Free energy of the spin-½ transverse-field Ising antiferromagnet on the triangular lattice at T = 3

The infinite triangular lattice has a site at each integer (x,y). Bonds join sites that differ by (1,0), (0,1) or (1,−1). Each site has Pauli matrices X, Y, Z, and H is the sum of XᵢXⱼ over bonds and −3 Zᵢ over sites. Bound f = −T ln tr e^(−H/T) per site.

Bounds are rounded outwards (lower ones down, upper ones up). Gaps and their scale Δ come from the printed numbers, and Δ is rounded up.

Cover the lattice with copies of a tile of N sites. The product of their Gibbs states gives Nf ≤ −T ln tr e^(−H_tile/T) + ⟨cut bonds⟩ (Gibbs–Bogoliubov). For a lower bound, put bonds related by H's symmetries in one class, and divide each coupling in the tile by the share of its class that the tiles keep. H is then the mean of that tiling's symmetric images, and as f is concave in H, Nf is at least the scaled tile's free energy.

The tile 1 = (0,−1), 2 = (0,0), repeated by (1,0) and (0,2), has these levels.
even number of ↓: on ↑↑, ↓↓, [−6, 1; 1, 6] gives −√37, √37
odd number of ↓: on ↑↓, ↓↑, [0, 1; 1, 0] gives −1, 1
The trace is e^(2.02759) + e^(1/3) + e^(−1/3) + e^(−2.028) ≈ 9.840, and the cut bonds average zero, so f ≤ −3.4296. Scaling 1–2 by 6 makes the trace e^(2.8284) + e^(2) + e^(−2) + e^(−2.83) ≈ 24.502, so f ≥ −4.7982.

The tile 1 = (0,0), 2 = (1,0), 3 = (0,1), repeated by (3,0) and (1,1), has these levels.
even number of ↓: on ↑↑↑, ↑↓↓, ↓↑↓, ↓↓↑, [−9, 1, 1, 1; 1, 3, 1, 1; 1, 1, 3, 1; 1, 1, 1, 3] gives −2 − 2√13, 2 (×2), −2 + 2√13
odd number of ↓: on ↑↑↓, ↑↓↑, ↓↑↑, ↓↓↓, [−3, 1, 1, 1; 1, −3, 1, 1; 1, 1, −3, 1; 1, 1, 1, 9] gives −4 (×2), 4 − 2√7, 4 + 2√7
The trace is e^(3.07037) + 2e^(4/3) + e^(0.4305) + 2e^(−2/3) + e^(−1.737) + e^(−3.10) ≈ 31.923, so f ≤ −3.4633. Scaling 1–2, 1–3, 2–3 by 3 makes the trace e^(3.464102) + 2e^(2) + 3 + e^(−3.464) + e^(−4) ≈ 49.775, so f ≥ −3.9076.

The tile 1 = (0,−1), 2 = (1,−1), 3 = (−1,0), 4 = (0,0), repeated by (2,0) and (0,2), has these levels.
even number of ↓: the characteristic polynomial has the factor E⁵ − E⁴ − 162E³ + 130E² + 1169E + 15, and the levels are −12.350, −2.357, −1 (×2), −0.013, 1, 3.204, 12.516
odd number of ↓: the characteristic polynomial has the factor E⁴ − 2E³ − 88E² + 74E + 1311, and the levels are −7.762, −7, −√37, −3.979, 4.690, 5, √37, 9.051
With them unrounded, the trace is e^(4.12) + e^(2.59) + e^(7/3) + e^(2.03) + e^(1.33) + … ≈ 103.97, so f ≤ −3.4830. Scaling 1–2, 1–3, 1–4, 2–4, 3–4 by 12/5 makes the trace e^(4.57) + e^(3.58) + e^(14/5) + e^(2.15) + e^(1.83) + … ≈ 173.4, so f ≥ −3.8668.

These are the bounds from the most compact tiles found, with times that leave out that search.
N | bonds kept | f ≥ | f ≤ | time
2 | 1 of 6 | −4.7982 | −3.4296 | 0.01 s
3 | 3 of 9 | −3.9076 | −3.4633 | <0.01 s
4 | 5 of 12 | −3.8668 | −3.4830 | 0.01 s
5 | 7 of 15 | −3.8187 | −3.4944 | 0.01 s
6 | 9 of 18 | −3.7978 | −3.5020 | 0.02 s
7 | 12 of 21 | −3.7533 | −3.5174 | 0.02 s
8 | 14 of 24 | −3.7452 | −3.5201 | 0.03 s
9 | 16 of 27 | −3.7396 | −3.5222 | 0.1 s
10 | 19 of 30 | −3.7211 | −3.5310 | 0.5 s

Now order the sites by y, then x. Give each a shield, a few earlier sites, and let h be its bonds to earlier sites plus its field. By strong subadditivity, f is at least the mean over sites of ⟨h⟩ − T[S(site and shield) − S(shield)]. Each term alone is at least −T ln λmax(R), where R is e^(−h/T) traced over the site.
(0,0) has the earlier neighbours (−1,0), (1,−1), (0,−1), and R has eigenvalues 3.218 (×6), 4.356 (×2). Its shield then grows by (2,−1), (3,−1).
So −3 ln(4.356) gives f ≥ −4.42. The Markov entropy decomposition instead minimizes that mean over density matrices that agree wherever their images under H's symmetries overlap, with shields grown to k sites. Its gap to the best tiling's f ≤ −3.5310 is given relative to Δ = 1.54, the most that the best lower bound lets f lie below −T ln 2.
k | unknown averages | f ≥ | gap/Δ | time
3 | 27 | −3.6751 | 9.4% | 0.07 s
4 | 198 | −3.6222 | 5.9% | 0.4 s
5 | 904 | −3.6190 | 5.7% | 8 s

These are some uncertified averages in the density matrices that attain those bounds, with a dash where none of them holds the sites.
average | k = 3 | k = 4 | k = 5
⟨XX⟩ on (0,0), (1,0) | −0.174 | −0.148 | −0.146
⟨Z⟩ on (0,0) | 0.686 | 0.702 | 0.704
⟨XX⟩ on (0,0), (2,−1) | 0.592 | 0.162 | 0.138
⟨XX⟩ on (−1,0), (2,−1) | – | −0.277 | −0.024
⟨XX⟩ on (0,−1), (2,−1) | – | −0.231 | −0.320

For comparison, the high-temperature series −T ln 2 − 6T⁻¹ + 2T⁻² + 13T⁻³ is no bound. It is set beside the bounds on f here.
T | k = 4 ≥ | tiles ≤ | series
12 | −8.802 | −8.758 | −8.796
6 | −5.069 | −4.996 | −5.043
3 | −3.623 | −3.531 | −3.376
3/2 | −3.262 | −3.167 | −0.299
3/4 | −3.245 | −3.130 | 25.851